Sharing the kinetic energy among the terms of a Song–Lin-type potential for charmonium

In the continuum in three dimensions, H = −0.625∇² + V(r), in GeV and GeV⁻¹, for two quarks of mass 1.6, with V(r) = −0.9/√r + 0.5√r. Bound the lowest level E for ℓ = 0, ℓ = 1 and ℓ = 3 by splitting H into two one-term problems. Errors, in brackets, are relative to the kinetic energy.

Bounds are rounded outwards (lower ones down, upper ones up), and the scaled levels ε are rounded down. Errors come from the printed numbers.

Give each term a share x of T = −0.625∇². The lowest level of a sum is at least the sum of the lowest levels, which by scaling are 0.625·1.44^(4/3) ε/x^(1/3) for −0.9/√r and 0.625·0.8^(4/5) x^(1/5) ε for 0.5√r. Each ε is the level for coefficients of unit size. It depends on λ, where the centrifugal term is (λ² − ¼)/r². Validated node counts bound ε from below. The best shares make ⟨T⟩ equal in the pieces' own ground states. Next, λ²/r² can have its own shares y, so that a piece's kinetic part is proportional to x(−d²/dr² − 1/(4r²)) + yλ²/r², and its own λ is λ√(y/x). The best y make the pieces agree on ⟨1/r²⟩ too. Moments are uncertified, as is a piece's slack, which is its energy in the true state minus its lowest level. Errors are measured from the middle of the true level's interval.

For ℓ = 0, λ = 0.5, and the true level has 0.2767152 < E < 0.2767153, ⟨T⟩ ≈ 0.349 and ⟨1/r²⟩ ≈ 0.920. With ε = −0.438042 and 1.83339, equal shares give −0.56090 + 0.83445, or E ≥ 0.2735 (0.92%), and ⟨T⟩ ≈ 0.374 and 0.334. Shares 0.527 and 0.473 give −0.55116 + 0.82524, or E ≥ 0.2740 (0.78%), with ⟨T⟩ ≈ 0.349 and 0.349, and ⟨1/r²⟩ ≈ 0.989 and 0.849. With both kinds of share:
term | x | y | own λ | ε | level | ⟨1/r²⟩ | share of slack
−0.9/√r | 0.47 | 0.604 | 0.56681 | −0.421548 | −0.55103 | 0.924 | 54%
0.5√r | 0.53 | 0.396 | 0.43219 | 1.79498 | 0.82655 | 0.925 | 46%
This sums to E ≥ 0.2755 (0.35%), so y removes 55% of the error. The radial function exp(−½(r/b)²) has ⟨H⟩ ≈ 0.9375/b² − 0.920489/√b + 0.518526√b. At b = 1.65 that is 0.3444 − 0.7166 + 0.6661, so E ≤ 0.294 (5.0%). The radial function exp(−½(r/b)^1.4) has ⟨H⟩ ≈ 0.44758209/b² − 0.780960464/√b + 0.621726605√b. At b = 1.13 that is 0.35052243 − 0.73466581 + 0.66090445, so E ≤ 0.276762 (0.013%).

For ℓ = 1, λ = 1.5, and the true level has 0.6923969 < E < 0.6923970, ⟨T⟩ ≈ 0.353 and ⟨1/r²⟩ ≈ 0.168. With ε = −0.286611 and 2.30049, equal shares give −0.3670 + 1.0470, or E ≥ 0.680 (3.5%), and ⟨T⟩ ≈ 0.245 and 0.419. Shares 0.38 and 0.62 give −0.40216 + 1.09308, or E ≥ 0.6909 (0.42%), with ⟨T⟩ ≈ 0.353 and 0.353, and ⟨1/r²⟩ ≈ 0.177 and 0.163. With both kinds of share:
term | x | y | own λ | ε | level | ⟨1/r²⟩
−0.9/√r | 0.3 | 0.419 | 1.7727 | −0.2644 | −0.401406 | 0.168
0.5√r | 0.7 | 0.581 | 1.3666 | 2.24626 | 1.093532 | 0.168
This sums to E ≥ 0.69212 (0.078%), so y removes 81% of the error. The radial function r exp(−½(r/b)^1.5) has ⟨H⟩ ≈ 0.759271/b² − 0.6479112/√b + 0.7220973√b. At b = 1.47 that is 0.3513679 − 0.5343882 + 0.8754964, so E ≤ 0.692477 (0.023%).

For ℓ = 3, λ = 3.5, and the true level has 1.16213773 < E < 1.16213774, ⟨T⟩ ≈ 0.390 and ⟨1/r²⟩ ≈ 0.0419. With ε = −0.184006 and 2.95445, equal shares give −0.2356 + 1.3447, or E ≥ 1.109 (14%), and ⟨T⟩ ≈ 0.157 and 0.538. Shares 0.253 and 0.747 give −0.295680 + 1.457111, or E ≥ 1.16143 (0.18%), with ⟨T⟩ ≈ 0.390 and 0.390, and ⟨1/r²⟩ ≈ 0.0433 and 0.0415. With both kinds of share:
term | x | y | own λ | ε | level | ⟨1/r²⟩
−0.9/√r | 0.18 | 0.268 | 4.2707 | −0.164112 | −0.2954016 | 0.0419
0.5√r | 0.82 | 0.732 | 3.3069 | 2.90061 | 1.4574851 | 0.0419
This sums to E ≥ 1.162083 (0.014%), so y removes 92% of the error. The radial function r³ exp(−½(r/b)^1.5) has ⟨H⟩ ≈ 1.13975076/b² − 0.514899167/√b + 0.89175457√b. At b = 1.71 that is 0.38977831 − 0.39375323 + 1.16612042, so E ≤ 1.1621455 (0.0020%).